Temple and Lehmann bounds for a Cornell potential with a Gaussian contact term for charmonium in the p wave

In the continuum in three dimensions, H = −0.625∇² + V(r), in GeV and GeV⁻¹, for two quarks of mass 1.6, with V(r) = −0.5/r + 0.18r − 0.6e^(−r²). Bound the lowest level E with ℓ = 1, using N-term polynomials in r times r² e^(−0.8r) or in r² times r² e^(−0.125r²) as reduced radial functions. Errors are relative to the kinetic energy.

Bounds are rounded outwards (lower ones down, upper ones up), and Temple's parameter ρ is rounded down. Errors and the gap come from the printed numbers.

Temple's bound, E ≥ ⟨H⟩ − σ²/(ρ − ⟨H⟩) with σ² = ⟨H²⟩ − ⟨H⟩², follows from (H − E)(H − ρ) ≥ 0. It needs a ρ above ⟨H⟩ and no higher than the rest of this sector's spectrum. Interval arithmetic shows V + 1.25/r² ≥ 1.9862 + 0.0082271/sinh²(0.14r) − 1.8202275 sech²(0.14r). That Pöschl–Teller potential, a constant plus 0.625[α²s(s − 1)/sinh²(αr) − α²b(b + 1) sech²(αr)] with α = 0.14, s = 1.46 and b = 11.7, adds 0.625[−α²(b − s − 2n)²] to that constant for n nodes. It therefore has its second level at 1.9862 + 0.625[−(0.14·8.24)²] ≈ 1.1545, so take ρ = 1.15. For reference, node counting gives 0.7235532 < E < 0.7235533, with a kinetic energy near 0.395. The tables give the N-term Ritz upper bound, that state's variance and Temple bound, and Lehmann's lower bound. Brackets give errors from the middle of the node count's interval.

For u = r² e^(−0.8r), Hu/u = 1.5/r − 0.4 + 0.18r − 0.6e^(−r²). ⟨1/r⟩ = 2/5 = 0.4, ⟨r⟩ = 25/8 = 3.125 and ⟨e^(−r²)⟩ ≈ 0.0344568, so ⟨H⟩ ≈ 0.741826. The square is 2.25/r² − 1.2/r + 0.7 − 0.144r + 0.0324r² − 1.8e^(−r²)/r + 0.48e^(−r²) − 0.216r e^(−r²) + 0.36e^(−2r²), so ⟨H²⟩ ≈ 0.4800000 − 0.4800000 + 0.7000000 − 0.4500000 + 0.3796875 − 0.0612839 + 0.0165392 − 0.0087540 + 0.0038817 ≈ 0.5800705 and σ² ≈ 0.029765. Temple subtracts 0.029765/0.40817 ≈ 0.07292.
With u normalized and ru added, the matrices of 1, H and H² are S ≈ [[1, 3.125], [3.125, 11.7188]], H ≈ [[0.741826, 2.33506], [2.33506, 9.82128]] and G ≈ [[0.58007, 1.75332], [1.75332, 8.85962]]. From the unrounded entries, Ritz's equation is λ² − 2.00727λ + 0.938591 ≈ 0. Lehmann's bound, the best Temple bound in the span, is the root below ρ of det(G − ρH − λ(H − ρS)), here λ² − 3.83845λ + 2.20797 ≈ 0.
N | Ritz | its σ² | its Temple bound | Lehmann
1 | 0.742 (4.7%) | 0.0298 | 0.668 (14%) | 0.668 (14%)
2 | 0.742 (4.7%) | 0.0328 | 0.661 (16%) | 0.704 (5.0%)
3 | 0.72637 (0.71%) | 0.00355 | 0.7179 (1.4%) | 0.7216 (0.49%)
4 | 0.72401 (0.12%) | 0.00160 | 0.7202 (0.85%) | 0.7222 (0.34%)
6 | 0.723628 (0.019%) | 0.000273 | 0.72298 (0.15%) | 0.72313 (0.11%)
8 | 0.723586 (0.0083%) | 0.000313 | 0.72285 (0.18%) | 0.72329 (0.067%)
At N = 8 (2.0 s), the Ritz state's innermost 1% of probability carries 71% of σ², and its outermost 1% carries 6%. The node count's ρ = 1.176 would take Lehmann's bound to 0.723520 (0.0084%).

For u = r² e^(−0.125r²), Hu/u = −0.5/r + 0.78125 + 0.18r − 0.0390625r² − 0.6e^(−r²). ⟨1/r⟩ = 2/(3√π) ≈ 0.376126, ⟨r⟩ = 16/(3√π) ≈ 3.00901, ⟨r²⟩ = 10 and ⟨e^(−r²)⟩ = √5/125 ≈ 0.0178885, so ⟨H⟩ ≈ 0.733451. The square is 0.25/r² − 0.78125/r + 0.4303515625 + 0.3203125r − 0.02863515625r² − 0.0140625r³ + 0.00152587890625r⁴ + 0.6e^(−r²)/r − 0.9375e^(−r²) − 0.216r e^(−r²) + 0.046875r²e^(−r²) + 0.36e^(−2r²), so ⟨H²⟩ ≈ 0.0416667 − 0.2938487 + 0.4303516 + 0.9638239 − 0.2863516 − 0.5077706 + 0.2136230 + 0.0090270 − 0.0167705 − 0.0051996 + 0.0016771 + 0.0014815 ≈ 0.551710 and σ² ≈ 0.013760. Temple subtracts 0.013760/0.41655 ≈ 0.03303.
Adding r²u gives S ≈ [[1, 10], [10, 140]], H ≈ [[0.733451, 7.31724], [7.31724, 121.815]] and G ≈ [[0.55171, 5.44455], [5.44455, 114.64]]. From the unrounded entries, Ritz's equation is λ² − 1.95383λ + 0.895077 ≈ 0. Lehmann's is λ² − 2.40027λ + 1.19201 ≈ 0.
N | Ritz | its σ² | its Temple bound | Lehmann
1 | 0.7335 (2.5%) | 0.0138 | 0.700 (6.0%) | 0.700 (6.0%)
2 | 0.7335 (2.5%) | 0.0137 | 0.700 (6.0%) | 0.701 (5.7%)
3 | 0.7265 (0.75%) | 0.00766 | 0.708 (3.9%) | 0.7145 (2.3%)
4 | 0.7257 (0.54%) | 0.00671 | 0.709 (3.7%) | 0.7147 (2.2%)
6 | 0.72444 (0.22%) | 0.00415 | 0.7146 (2.3%) | 0.7177 (1.5%)
8 | 0.72399 (0.11%) | 0.00270 | 0.7176 (1.5%) | 0.7192 (1.1%)
At N = 8 (0.1 s), the Ritz state's innermost 1% of probability carries 61% of σ², and its outermost 1% carries 5%.

With ρ = 1.15, the tables give at best 0.72329 ≤ E ≤ 0.723586, a gap of 0.075%.